A parabolic quantum dot with Dresselhaus coupling

An electron in the continuum plane has H = ½π² + ½r² + (1/3)(σ_xπ_x − σ_yπ_y), with π = p, Pauli matrices σ and ħ = m = e = 1. Enclose E, the second level with J = L_z − σ_z/2 = −5/2.

Bounds, including intermediate ones, are rounded outwards (lower ones down, upper ones up). Relative gaps and percentages come from the printed numbers.

With n₊ and n₋ circular quanta, L_z = n₊ − n₋ and the energy is 1 + n₊ + n₋. The coupling raises n₊ while turning ↓ to ↑, with the squared element (1/9)(n₊ + 1), and raises n₋ while turning ↑ to ↓, with (1/9)(n₋ + 1). The sector is a chain with energies aᵢ and bonds bᵢ from i to i + 1:
i | n₊, n₋, spin | aᵢ | bᵢ²
0 | 0, 2, ↑ | 3 | 1/3
1 | 0, 3, ↓ | 4 | 1/9
2 | 1, 3, ↑ | 5 | 4/9
3 | 1, 4, ↓ | 6 | 2/9
4 | 2, 4, ↑ | 7 | 5/9
5 | 2, 5, ↓ | 8 | 1/3
6 | 3, 5, ↑ | 9 | 2/3
7 | 3, 6, ↓ | 10 | 4/9

Cutting the chain gives upper bounds. For lower bounds, Cauchy–Schwarz trades each bond b of the tail for shifts −w and −b²/w of its two sites. If the tail then stays above ε, there are at most as many levels below ε as negative pivots dᵢ = aᵢ − ε − bᵢ²/dᵢ₊₁.

Keep 3 sites, with w alternating between 0.25 and 0.085 from b₂ on. Site 3 becomes 6 − 0.085 − (4/9)/0.25 ≥ 4.137, and site 4 becomes 7 − 0.25 − (2/9)/0.085 ≥ 4.135. Every two sites these rise by 1.6 and 0.69. At ε = 4.120:
  d₂ = 0.88 − 0.25 ≈ 0.630
  d₁ = −0.12 − (1/9)/0.630 ≈ −0.29637
  d₀ = −1.12 + (1/3)/0.29637 ≈ 0.0047
With one negative pivot, E ≥ 4.120. The plain cut at ε = 4.157 has
  d₂ = 0.843
  d₁ = −0.157 − (1/9)/0.843 ≈ −0.2888
  d₀ = −1.157 + (1/3)/0.2888 ≈ −0.0028
With two negative pivots, E ≤ 4.157.

Keep 6 sites, with w alternating between 0.073 and 0.12 from b₅ on. Site 6 becomes 9 − 0.12 − (1/3)/0.073 ≥ 4.3137899, and site 7 becomes 10 − 0.073 − (2/3)/0.12 ≥ 4.3714444. Every two sites these rise by 0.48 and 1.1. At ε = 4.1213035:
  d₅ = 3.8786965 − 0.073 ≈ 3.805697
  d₄ = 2.8786965 − (5/9)/3.805697 ≈ 2.7327165
  d₃ = 1.8786965 − (2/9)/2.7327165 ≈ 1.797377336
  d₂ = 0.8786965 − (4/9)/1.797377336 ≈ 0.631422633
  d₁ = −0.1213035 − (1/9)/0.631422633 ≈ −0.297272978
  d₀ = −1.1213035 + (1/3)/0.297272978 ≈ 0.00000035
With one negative pivot, E ≥ 4.1213035. The plain cut at ε = 4.1213056 has
  d₅ = 3.8786944
  d₄ = 2.8786944 − (5/9)/3.878694 ≈ 2.7354618
  d₃ = 1.8786944 − (2/9)/2.7354618 ≈ 1.79745685
  d₂ = 0.8786944 − (4/9)/1.79745685 ≈ 0.63143147
  d₁ = −0.1213056 − (1/9)/0.63143147 ≈ −0.297272615
  d₀ = −1.1213056 + (1/3)/0.297272615 ≈ −0.00000039
With two negative pivots, E ≤ 4.1213056.

In exact arithmetic, with gaps relative to the oscillator energy 1:
sites | first w | lower | upper | relative gap | seconds
2 | 0.18 | 4.11 | 4.27 | 0.16 | 0.04
3 | 0.25 | 4.120 | 4.157 | 0.037 | 0.04
4 | 0.082 | 4.1212 | 4.1232 | 0.0020 | 0.03
5 | 0.15 | 4.12130 | 4.12141 | 1.1e-4 | 0.04
6 | 0.073 | 4.1213035 | 4.1213056 | 2.1e-6 | 0.04
8 | 0.066 | 4.12130364151 | 4.12130364205 | 5.4e-10 | 0.04

The eigenstate's weights on sites 0 to 5 are about 0.1674, 0.6316, 0.1760, 0.0242, 7.2e-4 and 2.8e-5 (uncertified). They give ⟨σ_z⟩ ≈ −0.312. Second-order perturbation theory from site 1 gives 4 + (1/3)/1 − (1/9)/1 ≈ 4.222, which is above the best upper bound by 10% of 1.

The lowest level at six values of J:
J | without the coupling | lower | upper
3/2 | 2 | 1.80532 | 1.80533
1/2 | 1 | 0.89428 | 0.89429
−1/2 | 1 | 0.89428 | 0.89429
−3/2 | 2 | 1.80532 | 1.80533
−5/2 | 3 | 2.72699 | 2.72700
−7/2 | 4 | 3.65619 | 3.65620